# A lower bound from sets of anticommuting Pauli strings: 3 electrons in 3 orbitals of the radical [CH2]N=C=S with its H5–C1–N–C3 dihedral at 150°

The radical C₂H₂NS (SMILES [CH2]N=C=S, with its heavy atoms numbered from the left), turned about its C1–N bond so that the dihedral H5–C1–N–C3 is 150° (from 180°). Bond lengths in Å: N–C3 1.20; C3–S 1.57. We keep 3 electrons in 3 localized ROHF/cc-pVDZ orbitals of the doublet, and freeze the other 34. Filled in the mean field: 1 = π(N–C3). Half filled: 2 = p(C1) − p(C3). Empty: 3 = π*(N–C3–S). Only the repulsion integrals that round to at least 20 millihartree in size are kept, and the mean field of the others is included in h.

H = Σ h_pq E_pq + ½ Σ (pq|rs) (E_pq E_rs − δ_qr E_ps), where E_pq = a†_p↑ a_q↑ + a†_p↓ a_q↓. It is defined by these rounded integrals, in units of 5 millihartree, with h_pq = h_qp and (pq|rs) = (qp|rs) = (rs|pq). Any others are zero.
h11 = −287, h22 = −191, h33 = −164, h12 = 1, h13 = −23, h23 = −1
(11|11) = 115, (11|22) = 62, (11|33) = 91, (22|22) = 86, (22|33) = 53, (33|33) = 99
(13|13) = 20
(11|13) = 17, (22|13) = 6, (33|13) = −4

Proved bounds are rounded outwards, and the gaps between them come from the printed numbers. Means, estimates and other approximate numbers below are rounded one at a time, so a list of them can miss its exact total in the last digit, and one that shows as zero may just be small. The bounds and gains that are used to compare choices come from unrounded coefficients, so a proof with rounded ones can differ from them. Choices that are combined are tuned again together, so their gains do not simply add.

The aim is to bound the lowest energy E with two up and one down electron from below, mainly by using which terms of H anticommute.

## Pauli strings

Give each spin orbital a qubit, and write a string as its 3 up qubits, a dot and its 3 down qubits. The Jordan–Wigner mapping turns an occupation into (1 − Z)/2, and a hop a†_p a_q + a†_q a_p into (XZ…ZX + YZ…ZY)/2, running from p to q. With fixed numbers of up and down electrons, exchanging X and Y in a half that has an even number of each, as all of ours do, leaves a string's mean unchanged. So we may add up the coefficients of such equivalent strings, and later use whichever of them is convenient. Then E is the mean, in the ground state, of
−371 + 43.25 ZII·III + 16.5 IZI·III − 9.75 IIZ·III + 43.25 III·ZII + 16.5 III·IZI − 9.75 III·IIZ + 15.5 ZZI·III + 17.75 ZIZ·III + 28.75 ZII·ZII + 15.5 ZII·IZI + 22.75 ZII·IIZ + 13.25 IZZ·III + 15.5 IZI·ZII + 21.5 IZI·IZI + 13.25 IZI·IIZ + 22.75 IIZ·ZII + 13.25 IIZ·IZI + 24.75 IIZ·IIZ + 15.5 III·ZZI + 17.75 III·ZIZ + 13.25 III·IZZ + XXI·III − 3 XIX·III − 10.5 XZX·III − 8.5 XZX·ZII − 3 XZX·IZI + 2 XZX·IIZ − IXX·III + III·XXI − 3 III·XIX − 10.5 III·XZX − 8.5 ZII·XZX − 3 IZI·XZX + 2 IIZ·XZX − III·IXX + 20 XZX·XZX

Each string P has P² = 1, so 1 ± P = (1 ± P)²/2 is a square. Bounding every string by itself gives E ≥ −371 − 488 = −859.

## A trial state

H is small enough to diagonalize numerically, so we use the ground state and its energy to choose a short trial state, allowing up to nine configurations and 36 determinants in all. For an upper bound, mix these configurations, where |2↑0⟩ means a†_1↑ a†_1↓ a†_2↑ acting on the vacuum, and so on:
φ1 = |2↑0⟩
φ2 = |0↑2⟩
The determinant |2↑0⟩ has the energy −2·287 − 191 + 115 + 2·62 = −526. By the Slater–Condon rules, the lower triangle of ⟨φi|H + 526|φj⟩ is
φ1: 0
φ2: 20, 212
Take ψ = 10 φ1 − φ2. Then ⟨ψ|H + 526|ψ⟩ = −188 and ⟨ψ|ψ⟩ = 101, so E ≤ −526 − 188/101 ≤ −527.86.

## Using the numbers of electrons

A term c P wastes |c| + c ⟨P⟩, which we work out, like the later slacks and sums of squares, from unrounded means. In ψ, the strings with only Z waste about 257.1, because they can't all take their best signs at once, and the others waste 74.0. But the numbers of electrons are fixed, so
M↑ = 1 + ZII·III + IZI·III + IIZ·III
M↓ = −1 + III·ZII + III·IZI + III·IIZ
are zero. So we can add ½ (M B + B M) for any B, which is the product M B without the pairs of strings that anticommute. Each string in B adds its coefficient to all its products with a single Z, so it can reduce several of them at once. We can also subtract a product (1 ± P)(1 ± P′) of commuting strings, which is a square, and wastes little if one factor nearly vanishes in ψ. We let B have a constant, each single Z and each hop with a nonzero (pq|rr), and allow every product in which P and P′ are single Z, or are ZZ that share a Z. We expect good multiples to cancel the strings whose signs are wrong for ψ, and to leave large ones with the right sign, as the next step will need those. To find the multiples, we don't use ψ, but look ahead, and tune them for a high bound together with sets of anticommuting strings of any size, with a small penalty on the products. We keep those multiples throughout, though others may suit single strings or pairs better. With multiples that were tuned numerically, together with anticommuting sets, adding
M↑ (−8.5 − 10.5 ZII·III − 5 IZI·III − 7.25 IIZ·III − 18.5 III·ZII − 7.25 III·IZI − 15.25 III·IIZ + 3 XZX·III + 3 III·XZX) + M↓ (−7.25 − 7.5 ZII·III + 3 IZI·III − 6 IIZ·III − 2.5 III·ZII + 2 III·IZI − 15.25 III·IIZ + 3 XZX·III)
and subtracting
2(1 + ZII·III)(1 + III·ZII) + 1.75(1 − IIZ·III)(1 + III·ZII) + 2.5(1 − IIZ·III)(1 − III·IIZ) + (1 + ZII·ZII)(1 + ZII·IZI) + (1 + IZZ·III)(1 + IZI·IIZ)
leaves the constant −419 and these strings.

| string | coefficient | mean in ψ |
| --- | --- | --- |
| ZII·III | 29.75 | −0.98 |
| IIZ·III | −15.25 | 0.98 |
| III·ZII | 16.25 | −0.98 |
| III·IIZ | −14.5 | 0.98 |
| ZII·ZII | −0.25 | 1.00 |
| ZII·IZI | −0.25 | −0.98 |
| IZI·IZI | 17.25 | −1.00 |
| III·ZZI | 14 | −0.98 |
| XXI·III | 1 | 0.00 |
| XZX·III | −10.5 | 0.00 |
| XZX·ZII | −5.5 | 0.00 |
| XZX·IIZ | 5 | 0.00 |
| IXX·III | −1 | 0.00 |
| III·XXI | 1 | 0.00 |
| III·XIX | −3 | 0.00 |
| III·XZX | −7.5 | 0.00 |
| ZII·XZX | −5.5 | 0.00 |
| IIZ·XZX | 5 | 0.00 |
| III·IXX | −1 | 0.00 |
| XZX·XZX | 20 | −0.20 |

The products waste about 0.3. Now the strings with only Z waste about 2.3 and the others 62.0, and bounding each by itself gives E ≥ −419 − 173.5 = −592.5.

## Pairs of anticommuting strings

Two strings anticommute when the number of places at which they have different letters, neither of them I, is odd. If all the strings in A = Σ c P anticommute with each other, their cross terms cancel and A² = Σ c². So for any r ≥ √(Σ c²), r + A ≥ (r + A)²/2r ≥ 0, and the whole set costs r in place of Σ |c|. We take r to be that root, rounded up. A small term x that joins a large term z then adds only about x²/2z. So we expect a string whose mean is small to do best with a partner that is large and already has the right sign. A large string can be divided among several sets, and it is best divided in proportion to the sizes of its partners.

Searching numerically through the 82 inequivalent pairs for the best bound, and then dropping any that add little, gives these.

| set | r | slack in ψ |
| --- | --- | --- |
| 4.35 IZI·IZI + XXI·III | 4.47 | 0.12 |
| 7.8 ZII·III − 5.4 XZX·III | 9.49 | 1.84 |
| −7.3 IIZ·III − 5.1 XZX·III | 8.91 | 1.75 |
| −7.95 IIZ·III − 5.5 XZX·ZII | 9.67 | 1.88 |
| 7.2 ZII·III + 5 XZX·IIZ | 8.77 | 1.71 |
| 4.3 IZI·IZI − IYY·III | 4.42 | 0.12 |
| 4.3 IZI·IZI + III·XXI | 4.42 | 0.12 |
| −3.2 III·IIZ − 3 III·XIX | 4.39 | 1.25 |
| 16.25 III·ZII − 7.5 III·XZX | 17.9 | 1.97 |
| −5.9 III·IIZ − 5.5 ZII·XZX | 8.07 | 2.29 |
| −5.4 III·IIZ + 5 IIZ·XZX | 7.36 | 2.07 |
| 4.3 IZI·IZI − III·IYY | 4.42 | 0.12 |
| 14.75 ZII·III + 10.3 XZX·XZX | 18 | 1.50 |
| 14 III·ZZI + 9.7 XZX·XZX | 17.04 | 1.40 |

That leaves, outside any set,
−0.25 ZII·ZII − 0.25 ZII·IZI
whose sizes add up to 0.5, with a slack of about 0.50 in ψ.
Hence E ≥ −419 − 4.47 − 9.49 − 8.91 − 9.67 − 8.77 − 4.42 − 4.42 − 4.39 − 17.9 − 8.07 − 7.36 − 4.42 − 18 − 17.04 − 0.5 = −546.83.

## Larger sets

The same square shows that the means of anticommuting strings obey the uncertainty relation Σ ⟨P⟩² ≤ 1. The bound above, with its best shares, would be reached if each string had the mean −c/r of its set, or ±1 outside any set. A larger set can help only if those means break the relation. Repeat the numerical search, with sets of any size. Its result includes seven larger sets. The table has the three with the largest r, and for comparison four random sets, cut to their three largest strings. The last column is what each would add alone to the pairs' bound (computed, not proved).

| source | strings | means that reach the bound | their sum of squares | the same sum in ψ | gain |
| --- | --- | --- | --- | --- | --- |
| the search | ZII·III, XXI·III, XZX·III | −0.82, −0.23, 0.57 | 1.05 | 0.96 | 0.1 |
| the search | III·ZII, III·XXI, IIZ·XZX, XZX·XZX | −0.91, −0.23, −0.68, −0.57 | 1.67 | 1.00 | 2.0 |
| the search | IIZ·III, XZX·ZII, IXX·III, XZX·XZX | 0.82, 0.57, 0.23, −0.57 | 1.38 | 1.00 | 2.3 |
| random | ZII·III, XZX·IIZ, YZY·XZX | −0.82, −0.57, −0.57 | 1.33 | 1.00 | 2.2 |
| random | III·ZII, IIZ·XZX, XZX·YZY | −0.91, −0.68, −0.57 | 1.61 | 1.00 | 1.8 |
| random | III·IIZ, III·XIX, III·IYY | 0.73, 0.68, 0.23 | 1.05 | 0.96 | 0.1 |
| random | ZII·ZII, XZX·III, IIZ·XZX | 1.00, 0.57, −0.68 | 1.79 | 1.00 | 0.1 |

In full, that search gives these sets.

| set | r | slack in ψ |
| --- | --- | --- |
| 18.45 ZII·III + 0.6 XXI·III − 10.5 XZX·III | 21.24 | 3.16 |
| 10 III·ZZI − 7.5 III·XZX − 0.4 III·IXX | 12.51 | 2.71 |
| 4 III·ZZI − 3 III·XIX − 0.1 III·IYY | 5.01 | 1.09 |
| 11.3 ZII·III + 0.4 XXI·III + 5 XZX·IIZ + 4 XZX·XZX | 13 | 1.13 |
| −15.25 IIZ·III − 5.5 XZX·ZII − IXX·III + 5.3 XZX·XZX | 17.09 | 1.09 |
| 16.25 III·ZII + III·XXI + 5 IIZ·XZX + 5.6 XZX·XZX | 17.93 | 0.89 |
| −14.5 III·IIZ − 5.5 ZII·XZX − 0.5 III·IXX + 5.1 XZX·XZX | 16.34 | 1.12 |

That leaves, outside any set,
−0.25 ZII·ZII − 0.25 ZII·IZI + 17.25 IZI·IZI
whose sizes add up to 17.75, with a slack of about 0.50 in ψ.
Hence E ≥ −419 − 21.24 − 12.51 − 5.01 − 13 − 17.09 − 17.93 − 16.34 − 17.75 = −539.87.

## Result

So −539.87 ≤ E ≤ −527.86 is proved for this Hamiltonian. The window is 12.01 wide (about 60 millihartree). Diagonalizing in floating point gives E ≈ −527.97, which isn't part of the proof.